Sturmian bounds for H₉⁸⁺ as a piece of the square lattice

Nuclei 1–9, each of charge 1, are fixed in the xy plane at (0,0), (0,1), (1,1), (1,2), (2,2), (2,3), (3,3), (3,4) and (4,4), in units of 0.8. An electron in ℝ³, at distances r₁, …, r₉ from them, has H = −½Δ − 1/r₁ − … − 1/r₉ in atomic units. We enclose its ground energy E.

Bounds are rounded outwards (lower ones down, upper ones up), and the ratios Mv/v up for E's lower bound and down for its upper one. Gaps and percentages of −E come from the printed bounds.

The point group C₂v makes the sites within {1,9}, {2,8}, {3,7} and {4,6} equivalent. The table gives the distances Rᵢⱼ, the potential of the other charges Zⱼ, and ⟨H⟩ (rounded up) in each nucleus's own 1s orbital. Distances, overlaps and matrices are shown rounded, but used unrounded.
site | to 1,9 | to 2,8 | to 3,7 | to 4,6 | to 5 | Σ Zⱼ/Rᵢⱼ | 1s energy
1 | 4.53 | 0.8, 4 | 1.13, 3.39 | 1.79, 2.88 | 2.26 | 4.25 | −4.03
2 | 0.8, 4 | 3.39 | 0.8, 2.88 | 1.13, 2.26 | 1.79 | 5.28 | −4.60
3 | 1.13, 3.39 | 0.8, 2.88 | 2.26 | 0.8, 1.79 | 1.13 | 5.91 | −5.04
4 | 1.79, 2.88 | 1.13, 2.26 | 0.8, 1.79 | 1.13 | 0.8 | 6.17 | −5.26
5 | 2.26 (×2) | 1.79 (×2) | 1.13 (×2) | 0.8 (×2) | – | 6.27 | −5.35
Site 5 gives E ≤ −5.35, and merging all 9 units of charge gives E ≥ −40.5.

In the inner product of −½Δ + k²/2, k/rᵢ = Σₙ Pᵢₙ/n, where Pᵢₙ projects on the n² Sturmians of shell n about site i (hydrogen orbitals, all with exponent k). So H ≥ −k²/2 exactly when K = Σ ZᵢPᵢₙ/n is at most k (Birman–Schwinger). Past shell N, replacing 1/n by 1/(N+1) raises K and gives a lower bound on E, while replacing it by 0 gives an upper bound. As Σₙ Pᵢₙ = 1, either leaves a finite matrix.

For N = 1, K ≤ 4.5 + ½Σ ZᵢPᵢ₁, and that sum's nonzero eigenvalues are those of Mᵢⱼ = S(Rᵢⱼ)Zⱼ, with the overlap S(R) = (1+kR)e^(−kR). For a positive v, the top one lies between the least and greatest (Mv)ᵢ/vᵢ (Collatz–Wielandt). At k = 5.2, S(0.8) = 0.081, S(1.13) = 0.019, S(1.79) = 0.00094 and the rest are under 0.0005. Here are M, with its columns summed over equivalent sites, and a v:
M | 1,9 | 2,8 | 3,7 | 4,6 | 5 | v | Mv/v
1 | 1.000 | 0.081 | 0.019 | 0.001 | <0.001 | 1 | 1.101
2 | 0.081 | 1.000 | 0.081 | 0.019 | 0.001 | 1 | 1.182
3 | 0.019 | 0.081 | 1.000 | 0.081 | 0.019 | 1 | 1.201
4 | 0.001 | 0.019 | 0.081 | 1.019 | 0.081 | 1 | 1.202
5 | <0.001 | 0.002 | 0.038 | 0.161 | 1 | 1 | 1.202
So K ≤ 4.5 + 1.202/2 ≤ 5.2, and E ≥ −13.52.
For the upper bound, K ≥ Σ ZᵢPᵢ₁. At k = 2.35, S(0.8) = 0.439, S(1.13) = 0.256, S(1.79) = 0.078, S(2.26) = 0.031, S(2.88) = 0.0089, S(3.39) = 0.0031, S(4) = 0.00086 and the rest are under 0.0005. Here are M, with its columns summed over equivalent sites, and a v:
M | 1,9 | 2,8 | 3,7 | 4,6 | 5 | v | Mv/v
1 | 1.000 | 0.440 | 0.259 | 0.087 | 0.031 | 4 | 2.443
2 | 0.440 | 1.003 | 0.448 | 0.287 | 0.078 | 6 | 2.441
3 | 0.259 | 0.448 | 1.031 | 0.517 | 0.256 | 8 | 2.367
4 | 0.087 | 0.287 | 0.517 | 1.256 | 0.439 | 9 | 2.385
5 | 0.062 | 0.155 | 0.512 | 0.879 | 1 | 9 | 2.465
So K reaches 2.367 ≥ 2.35, and E ≤ −2.76125.

More shells, with k tuned, give these bounds in interval arithmetic. Only functions invariant under C₂v are needed, as the ground state is positive.
N | functions | tail 9/(N+1) | lower | upper | gap/(−E) | time
1 | 5 | 9/2 | −13.1 | −2.8 | 156% | 40 ms
2 | 19 | 3 | −8.38 | −4.19 | 64% | 40 ms
3 | 47 | 9/4 | −7.22 | −5.15 | 31% | 30 ms
4 | 93 | 9/5 | −6.84 | −5.78 | 16% | 40 ms
6 | 258 | 9/7 | −6.64 | −6.40 | 3.6% | 90 ms
8 | 550 | 1 | −6.608 | −6.549 | 0.90% | 0.3 s
12 | 1659 | 9/13 | −6.598 | −6.587 | 0.17% | 3.1 s
From N = 8 to 12 the gap falls like N^−4.1. The upper bound passes site 5's −5.35 by N = 4. An uncertified Ritz calculation in 423 Gaussians gives −6.594.

A cut only misprices the weight beyond it. Here, uncertified, are the N = 12 trial state's weights ⟨Pᵢₙ⟩ in percent, the Gaussians' ⟨1/rᵢ⟩ = −∂E/∂Zᵢ, and the same derivative of the N = 2 lower bound.
site | n=1 | 2 | 3 | 4 | 5 | 6 | 7 | n>7 | ⟨1/rᵢ⟩ | at N=2
1 | 0.7 | 3.7 | 10.6 | 18.4 | 22.0 | 19.0 | 12.1 | 13.5 | 0.483 | 1.13
2 | 4.1 | 11.9 | 21.0 | 23.4 | 18.3 | 11.1 | 5.1 | 5.1 | 0.669 | 1.29
3 | 14.0 | 24.6 | 26.1 | 18.5 | 9.4 | 4.1 | 1.6 | 1.7 | 0.961 | 1.51
4 | 28.1 | 35.6 | 22.1 | 9.3 | 2.9 | 1.0 | 0.4 | 0.6 | 1.27 | 1.70
5 | 35.7 | 39.4 | 18.2 | 4.8 | 1.1 | 0.3 | 0.2 | 0.3 | 1.42 | 1.77
So ⟨−½Δ⟩ ≈ −6.594 + 2×0.483 + 2×0.669 + 2×0.961 + 2×1.27 + 1.42 ≈ 1.6. Cutting only some sites from 8 shells to 2 drops the lower bound from −6.608 to −7.257 for {1,9} (9.9% of −E), −7.023 for {2,8} (6.3%), −6.821 for {3,7} (3.2%), −6.698 for {4,6} (1.4%) and −6.629 for {5} (0.32%).

Multiplying every length by t, at N = 8, with the nuclear repulsion U ≥ 24.74/t:
t | E | gap/(−E) | E + U at least
0.25 | [−16.898, −16.876] | 0.13% | 82.0
0.5 | [−10.894, −10.863] | 0.29% | 38.5
0.75 | [−8.181, −8.138] | 0.53% | 24.8
1 | [−6.608, −6.549] | 0.90% | 18.1
1.25 | [−5.574, −5.492] | 1.5% | 14.2
1.5 | [−4.84, −4.73] | 2.3% | 11.6
2 | [−3.87, −3.68] | 5.2% | 8.50
E rises with t (Lieb–Simon), so each row's lower bound holds out to the next, starting from −40.5 at t = 0. That keeps E + U above hydrogen's −0.5 for all t ≤ 2.